Weighted clusters for the spin-1 bilinear-biquadratic model on the octahedral lattice, J = −1, b = 1.5

Spins 1 sit on the infinite octahedral lattice (corner-sharing octahedra, as the anions of a cubic perovskite). Its 3D cell has three sites (A1 to A3), and A2(−1,0,0) is A2 shifted by (−1,0,0) cells. Each cell's twelve bonds are equivalent, with J = −1: A1–A2, A1–A2(−1,0,0), A1–A2(0,0,1), A1–A2(−1,0,1), A1–A3, A1–A3(−1,0,0), A1–A3(0,1,0), A1–A3(−1,1,0), A2–A3, A2–A3(0,1,0), A2–A3(0,0,−1), A2–A3(0,1,−1).
H = Σ J [Sᵢ·Sⱼ + b (Sᵢ·Sⱼ)²] counts each bond once, with b = 1.5 and ħ = 1. Bound the ground-state energy per site, e.

Bounds are rounded outwards (lower ones down, upper ones up), and a tiny safety margin can shift even round values. Gaps and percentages come from the printed numbers.

Let c be the mean of ⟨S·S⟩ over the bonds and q that of ⟨(S·S)²⟩ over the bonds. Then e = −4c − 6q. One bond has S·S = −2, −1, 1 at total spin 0, 1, 2, with levels −4, −0.5, −2.5. Term by term, e ≥ −4 × 4 = −16.0000.

Any state bounds e from above. These repeat a unit along the given cell vectors, perhaps with commuting or disjoint gates on top, so that interval arithmetic can evaluate them on the infinite lattice.
optimized unit | repeated by | e ≤
three unentangled spins | (1,0,0) (0,1,0) (0,0,1) | −12 + 10⁻⁶
one 6-site cluster | (1,1,0) (1,0,1) (0,1,1) | −12.0631
two 6-site clusters joined by four 3-site gates | (1,1,−2) (1,0,1) (0,1,1) | −12.0895

For Anderson's cluster bound, spread one cell's total couplings, −12 for c and −18 for q, over the matching terms in a cluster, to make an operator W. Averaged over its symmetry copies, ⟨W⟩ = 3e in the ground state, so e ≥ λ/3 for its lowest eigenvalue λ. The weights can be tuned, and other terms added with weights that cancel over equivalent places, since neither changes that average. These are six of 36 clusters tried with tuned weights, each the best trade-off of bound and simplicity in its size range, except II, picked as a weaker contrast:
I, a triangle: A1, A2, A3
II, a square: A1, A2, A1(0,0,−1), A2(−1,0,0)
III, A1 with four of its eight neighbours: A1, A2(−1,0,0), A3(−1,0,0), A3(−1,1,0), A2(−1,0,1)
IV, a triangle with four of its 15 neighbours: A1, A2, A3, A1(1,0,0), A3(0,1,0), A1(0,0,−1), A3(0,0,−1)
V, a square with four of its 16 neighbours: A1, A2, A1(0,0,−1), A2(−1,0,0), A3(−1,0,0), A3(−1,1,0), A3(−1,0,−1), A3(−1,1,−1)
VI, A1 with its eight neighbours: A1, A2, A3, A2(−1,0,0), A2(0,0,1), A3(−1,0,0), A3(0,1,0), A2(−1,0,1), A3(−1,1,0)

The table has certified lower bounds on e, with the number of free weights in brackets. The gap is from a row's best bound to the best trial state's energy, relative to 4.0895, that state's depth below the infinite-temperature energy −8.
cluster | sites | bonds | equal weights | tuned weights | added pair terms | added four-site terms | gap | seconds
I | 3 | 3 | −13.3334 | none free | none free | not run | 30% | <0.1
II | 4 | 4 | −13.5826 | none free | none free | none free | 37% | <0.1
III | 5 | 8 | −12.8545 | −12.8463 (2) | none free | none free | 19% | 0.2
IV | 7 | 11 | −12.7396 | −12.5964 (12) | −12.5964 (14) | −12.5964 (37) | 12% | 0.8
V | 8 | 12 | −12.6963 | −12.5963 (6) | −12.5919 (12) | −12.5919 (25) | 12% | 1
VI | 9 | 16 | −12.6086 | −12.4591 (2) | none free | not run | 9.0% | 0.8
On VI, tuned weights close 29% of the gap from −12.6086 and added pair terms none. The 3 sites of I beat the 4 of II by 0.2492.

Number the sites of VI from 1 to 9. Each row's terms share its weight evenly.
for | terms | equal weight | mean in a ground state of that W | tuned weight
c | 1–2, 1–3, 1–4, 1–5, 1–6, 1–7, 1–8, 1–9 | −6 | −0.232 | −17.9
c | 2–3, 2–7, 3–5, 4–6, 4–9, 5–7, 6–8, 8–9 | −6 | −0.511 | 5.9
q | 1–2, 1–3, 1–4, 1–5, 1–6, 1–7, 1–8, 1–9 | −9 | 2.202 | −23.8
q | 2–3, 2–7, 3–5, 4–6, 4–9, 5–7, 6–8, 8–9 | −9 | 2.496 | 5.8
Equal weights let q be 2.202 on 1–2 but 2.496 on the equivalent 2–3. Tuning gives these two terms the weights −3.0 and 0.73, and both means become 2.234 in a mixture of the tuned W's lowest states. For total Sᶻ = 0, 1, 2, 3, 4, W's lowest levels are −37.3954, −37.3773, −37.2178, −36.7419, −36.0596, and no other sector goes below the least of them. With these rounded weights, interval Cholesky factorization proves W ≥ −37.3954, so e ≥ −12.4652. The table's −12.4591 comes from a separate certificate, with the weights tuned to seven decimals.

The best lower bound is the table's entry for VI with tuned weights, whose certificate isn't printed. So −12.4591 ≤ e ≤ −12.0895, which is 0.0895 to 0.4591 below the unentangled state's −12. Diagonalizing 12 sites with periods (1,1,1) (1,1,−1) (1,−1,1) gives an uncertified −12.3871.
uncertified mean | optimum of cluster VI | best trial state | difference × coefficient in e
c | −0.2368 | −0.0843 | −0.6100
q | 2.2344 | 2.0711 | 0.9798
The last column adds up to 0.3698, which differs from cluster VI's gap of 0.3696 owing to rounding.

Retuning cluster V, without added terms, at other values of b gives these bounds, beside its uncertified means:
b | e ≥ | c | q
0 | −4.0001 | 1.00 | 1.00
0.5 | −6.0001 | 1.00 | 1.00
1 | −8.0001 | 0.21 | 1.79
2 | −17.2169 | −0.32 | 2.31
2.5 | −21.8469 | −0.33 | 2.32
3.5 | −31.1190 | −0.34 | 2.32
Used as a trial state at another b, the original ground state has energy e + (−4q)(b − 1.5), which can't be below that row's bound. Since e ≤ −12.0895, b = 3.5 gives q ≤ (−31.1190 + 12.0895)/(−8) ≤ 2.379 and b = 1 gives q ≥ (−8.0001 + 12.0895)/2 ≥ 2.044.